Density-matrix bounds for acrylic acid (C₃H₄O₂) as the C1–C2 bond stretches, (10e, 9o)

The model geometry is planar Cs, with these bond lengths in Å: C1–C2 1.33; C2–C3 1.48; C3–O1 1.34; C3–O2 1.20; C1–H1 1.08; C1–H2 1.08; C2–H3 1.08; O1–H4 0.97. Angles: C3–C2–C1 121°, O1–C3–C2 112°, O2–C3–C2 126°, H3–C2–C1 123°, H1–C1–C2 120°, H2–C1–C2 122°, H4–O1–C3 110°. Dihedrals: O1–C3–C2–C1 180°, C3–C2–C1–H1 0°, H4–O1–C3–C2 180°. From there C1–C2 is set to r = 1.1, 1.33, 1.6, 1.9, 2.3, 2.7 and 3.3 Å, the pieces moving rigidly. At each point H is the Coulomb Hamiltonian of 10 electrons in the 9 natural orbitals of a ¹A′ CASSCF/6-31G solution, with 14 inner orbitals (14 a′) kept full. This finite model is defined by its integrals in double precision, and its lower bounds say nothing about the continuum.

Orbitals at 1.33 Å (Cs labels; main atomic weights):
1 (a″): O1 2pπ
2 (a′): σ(C–C); C1 2p 28%, C2 2s 26%, C2 2p 22%
3 (a′): σ(C–C); C2 2p 48%, C3 2p 22%
4 (a″): π(C2–C3, C3–O2); O2 2p 46%, C3 2p 29%
5 (a″): π(C1–C2); C1 2p 38%, C2 2p 36%
6 (a″): π*(C1–C2, C3–O2); C1 2p 41%, C2 2p 22%, C3 2p 19%
7 (a″): π*(C–C, C–O); C3 2p 40%, C2 2p 27%, O2 2p 16%
8 (a′): σ*(C–C); C2 2s 35%, C3 2s 16%, C2 2p 15%
9 (a′): σ*(C–C); C2 2p 44%, C1 2p 19%, C1 2s 17%

E(r) is H's lowest singlet eigenvalue, in millihartree (mEh) from −265.528 hartree. The correlation energy will mean its depth below the restricted Hartree–Fock solution of H that is reached from Φ, the closed-shell determinant of these orbitals with most weight in that state. How do the lower bounds hold up along this path, and do MP2 or coupled cluster fall below them?

Energy bounds are rounded outwards (lower ones down, upper ones up), and MP2, CCSD and CCSD(T) energies towards E. The bounds' gaps, and the percentages that follow, come from the printed numbers.

⟨H⟩ is linear in the one- and two-electron density matrices (the moments), so its minimum under conditions that every state obeys is a lower bound, here certified in interval arithmetic. The minimizing moments are called the optimum. With annihilators a, occupations n = a†a and their total N, ⟨B†B⟩ ≥ 0 for any linear combination B of monomials aa (D), a†a† (Q) or a†a (G). For aaa (T1) or a†aa (T2), the three-electron terms cancel in ⟨B†B + BB†⟩ ≥ 0. The moments are spin-invariant, and obey the sum rules ⟨X(N − 10)⟩ = ⟨XS_z⟩ = 0 for X = 1 or a†a.

Full CI gives the trial state Ψ (¹A′), which is numerically exact, so the gaps below are the lower bounds' own slack.
r | natural occupations | weight of Φ | correlation energy | E ≤
1.1 Å | 2.00 1.99 1.98 1.96 1.93 0.07 0.04 0.02 0.01 | 0.93 | 93.4 | 5.802
1.33 Å | 2.00 1.98 1.98 1.94 1.91 0.09 0.06 0.02 0.02 | 0.91 | 112 | −112.495
1.6 Å | 2.00 1.98 1.96 1.93 1.83 0.17 0.06 0.04 0.02 | 0.86 | 140 | −75.491
1.9 Å | 2.00 1.98 1.93 1.92 1.67 0.33 0.08 0.07 0.02 | 0.77 | 179 | 4.590
2.3 Å | 2.00 1.98 1.93 1.78 1.38 0.62 0.22 0.07 0.02 | 0.58 | 232 | 85.061
2.7 Å | 2.00 1.98 1.93 1.53 1.16 0.85 0.48 0.07 0.02 | 0.39 | 249 | 123.298
3.3 Å | 2.00 1.98 1.93 1.22 1.04 0.96 0.78 0.07 0.02 | 0.25 | 264 | 139.043

Lower bounds, with each gap as a share of the correlation energy:
r | DQ | DQG | DQG+T1 | DQG+T1+T2
1.1 Å | −337 (367%) | −3.52 (10%) | 2.96 (3.0%) | 5.616 (0.20%)
1.33 Å | −706 (530%) | −124.21 (10%) | −116.28 (3.4%) | −112.825 (0.29%)
1.6 Å | −959 (631%) | −90.71 (11%) | −80.88 (3.8%) | −76.128 (0.46%)
1.9 Å | −1147 (643%) | −14.62 (11%) | −2.53 (4.0%) | 3.429 (0.65%)
2.3 Å | −1248 (575%) | 64.7 (8.8%) | 77.37 (3.3%) | 83.520 (0.66%)
2.7 Å | −1290 (568%) | 104.44 (7.6%) | 116.83 (2.6%) | 122.163 (0.46%)
3.3 Å | −1323 (554%) | 124.21 (5.6%) | 134.39 (1.8%) | 138.453 (0.22%)
mean seconds | 0.4 | 0.6 | 1.4 | 13

Next is the DQG optimum, uncertified. An eigenvalue is the least value of a condition's mean square over B with coefficients of norm 1 (– if above −10⁻⁵).
r | DQG gap | largest difference from Ψ's occupations | T1 eigenvalue | T2 eigenvalue | gap closed by T1
1.1 Å | 9.322 | 0.0050 | −0.0053 | −0.0078 | 70%
1.33 Å | 11.715 | 0.014 | −0.0068 | −0.010 | 68%
1.6 Å | 15.219 | 0.024 | −0.0091 | −0.014 | 65%
1.9 Å | 19.21 | 0.015 | −0.012 | −0.019 | 63%
2.3 Å | 20.361 | 0.0097 | −0.021 | −0.032 | 62%
2.7 Å | 18.858 | 0.042 | −0.039 | −0.063 | 66%
3.3 Å | 14.833 | 0.049 | −0.047 | −0.077 | 69%

At 1.33 Å, Ψ has the leading weights |222220000⟩ 0.910, |222202000⟩ 0.020, |222111100⟩ 0.020 (digits are occupations of that point's natural orbitals, in order). The DQG optimum violates T2, for example on orbitals 3 [σ(C–C)] and 8, 9 [σ*(C–C)]. Take B₁ = a†₈↓a₉↑a₃↑ and B₂ = a†₈↓a₈↑a₃↑ (braces are anticommutators).
rounded mean of | Ψ | DQG
{B₁†, B₁} = n₃↑(1−n₈↓)n₉↑ + (1−n₃↑)n₈↓(1−n₉↑) = n₈↓ − n₃↑n₈↓ + n₃↑n₉↑ − n₈↓n₉↑ | 0.0047 | 0.0034
{B₂†, B₂} = n₃↑n₈↑(1−n₈↓) + (1−n₃↑)(1−n₈↑)n₈↓ | 0.0048 | 0.0016
{B₁†, B₂} = [n₃↑(1−n₈↓) − (1−n₃↑)n₈↓]a†₉↑a₈↑ = (n₃↑ − n₈↓)a†₉↑a₈↑ | −0.0033 | −0.0035
In the last column the cross term's size exceeds the Cauchy–Schwarz limit √(0.0034×0.0016) = 0.0023. For B = B₁ + B₂, ⟨B†B + BB†⟩ = 0.0034 + 0.0016 − 2×0.0035 = −0.0020, against 0.0029 in Ψ. Alone, this 2×2 block gives E ≥ −124.15, closing 0.5% of the gap.

That optimum also violates T1, for example on orbitals 2 [σ(C–C)], 4 [π(C2–C3, C3–O2)] and 8 [σ*(C–C)]. Take B₁ = a₈↑a₄↓a₂↑ and B₂ = a₈↓a₄↑a₂↑.
rounded mean of | Ψ | DQG
{B₁†, B₁} = n₂↑n₄↓n₈↑ + (1−n₂↑)(1−n₄↓)(1−n₈↑) = 1 − n₂↑ − n₄↓ − n₈↑ + n₂↑n₄↓ + n₂↑n₈↑ + n₄↓n₈↑ | 0.0049 | 0.0010
{B₂†, B₂} = n₂↑n₄↑n₈↓ + (1−n₂↑)(1−n₄↑)(1−n₈↓) | 0.0058 | 0.0000
{B₁†, B₂} = [n₂↑ + (1−n₂↑)]a†₄↓a†₈↑a₈↓a₄↑ = a†₄↓a†₈↑a₈↓a₄↑ | 0.0004 | 0.0025
In the last column B₂ has a mean square of about zero, which by Cauchy–Schwarz leaves no room for such a cross term. For B = B₁ − B₂, ⟨B†B + BB†⟩ = 0.0010 + 0.0000 − 2×0.0025 = −0.0040, against 0.0099 in Ψ. Alone, this 2×2 block gains next to nothing.

At 2.3 Å, where the DQG gap is largest in mEh, Ψ has the leading weights |222220000⟩ 0.580, |222202000⟩ 0.228, |222111100⟩ 0.064. The DQG optimum violates T2, for example on orbitals 4 [σ(C1–C2)], 5 [π(C1–C2)], 6 [π*(C1–C2)] and 7 [σ*(C1–C2)]. Take B₁ = a†₅↓a₆↑a₄↑ and B₂ = a†₄↓a₇↑a₄↑.
rounded mean of | Ψ | DQG
{B₁†, B₁} = n₄↑(1−n₅↓)n₆↑ + (1−n₄↑)n₅↓(1−n₆↑) = n₅↓ − n₄↑n₅↓ + n₄↑n₆↑ − n₅↓n₆↑ | 0.286 | 0.303
{B₂†, B₂} = n₄↑(1−n₄↓)n₇↑ + (1−n₄↑)n₄↓(1−n₇↑) | 0.042 | 0.018
{B₁†, B₂} = −[n₄↑ + (1−n₄↑)]a†₄↓a†₆↑a₇↑a₅↓ = −a†₄↓a†₆↑a₇↑a₅↓ | 0.100 | 0.097
In the last column the cross term's size exceeds the Cauchy–Schwarz limit √(0.303×0.018) = 0.074. For B = B₁ − 3B₂, ⟨B†B + BB†⟩ = 0.303 + 9×0.018 − 6×0.097 = −0.117, against 0.064 in Ψ. Alone, this 2×2 block gives E ≥ 65.52, closing 4.0% of the gap.

That optimum also violates T1, for example on orbitals 4 [σ(C1–C2)], 5 [π(C1–C2)] and 7 [σ*(C1–C2)]. For B = a₇↑a₅↑a₄↑, {B†, B} = n₄↑n₅↑n₇↑ + (1−n₄↑)(1−n₅↑)(1−n₇↑) = 1 − n₄↑ − n₅↑ − n₇↑ + n₄↑n₅↑ + n₄↑n₇↑ + n₅↑n₇↑ has the mean 0.001 in Ψ, but −0.005 in that optimum. Alone, this inequality gains next to nothing.

At 3.3 Å, Ψ has the leading weights |222220000⟩ 0.248, |222202000⟩ 0.220, |222111100⟩ 0.216. The DQG optimum violates T2, for example on orbitals 4 [σ(C1–C2)], 5 [π(C1–C2)], 6 [π*(C1–C2)] and 7 [σ*(C1–C2)]. Take B₁ = a†₅↓a₆↑a₄↑ and B₂ = a†₄↓a₇↑a₄↑.
rounded mean of | Ψ | DQG
{B₁†, B₁} = n₄↑(1−n₅↓)n₆↑ + (1−n₄↑)n₅↓(1−n₆↑) = n₅↓ − n₄↑n₅↓ + n₄↑n₆↑ − n₅↓n₆↑ | 0.374 | 0.449
{B₂†, B₂} = n₄↑(1−n₄↓)n₇↑ + (1−n₄↑)n₄↓(1−n₇↑) | 0.153 | 0.034
{B₁†, B₂} = −[n₄↑ + (1−n₄↑)]a†₄↓a†₆↑a₇↑a₅↓ = −a†₄↓a†₆↑a₇↑a₅↓ | 0.235 | 0.181
In the last column the cross term's size exceeds the Cauchy–Schwarz limit √(0.449×0.034) = 0.124. For B = B₁ − 2B₂, ⟨B†B + BB†⟩ = 0.449 + 4×0.034 − 4×0.181 = −0.139, against 0.046 in Ψ. Alone, this 2×2 block, the better of two tried, gives E ≥ 124.50, closing 2.0% of the gap.

MP2, CCSD (iterated from the CISD amplitudes) and CCSD(T) are floating-point values for the same H, on the restricted Hartree–Fock solution that Φ relaxes to. A value below a lower bound is marked with the first rung that shows it. A – means that the method was not run, the reference being too poor, or did not converge. Unmarked values lie above E.
r | HOMO–LUMO gap (hartree) | MP2 | CCSD | CCSD(T)
1.1 Å | 0.69 | 32.4 | 6.28 | 5.947
1.33 Å | 0.57 | −81.3 | −111.60 | −112.17
1.6 Å | 0.45 | −37.7 | −73.50 | −74.67
1.9 Å | 0.35 | 52.1 | 9.0 | 5.73
2.3 Å | 0.29 | 226.1 | 101.7 | 1.9 < DQG
2.7 Å | 0.32 | 322.2 | – | –
3.3 Å | 0.34 | 358.6 | – | –
CCSD(T) is below this H's exact energy at 2.3 Å, by at least 83.520 − 1.9 = 81.62 mEh (35% of the correlation energy).

One point's lower bound and another's upper bound enclose E(3.3 Å) − E(1.33 Å), which the trial energies put at 251.538.
conditions | at least | at most | width over that
DQG | 124.21 − (−112.495) = 236.705 | 139.043 − (−124.21) = 263.253 | 11%
DQG+T1 | 134.39 − (−112.495) = 246.885 | 139.043 − (−116.28) = 255.323 | 3.4%
DQG+T1+T2 | 138.453 − (−112.495) = 250.948 | 139.043 − (−112.825) = 251.868 | 0.37%
DQG proves that 1.33 Å is the lowest of these points in this orbital space, whereas DQ cannot rule out 1.1 Å, 1.6 Å, 1.9 Å, 2.3 Å, 2.7 Å or 3.3 Å.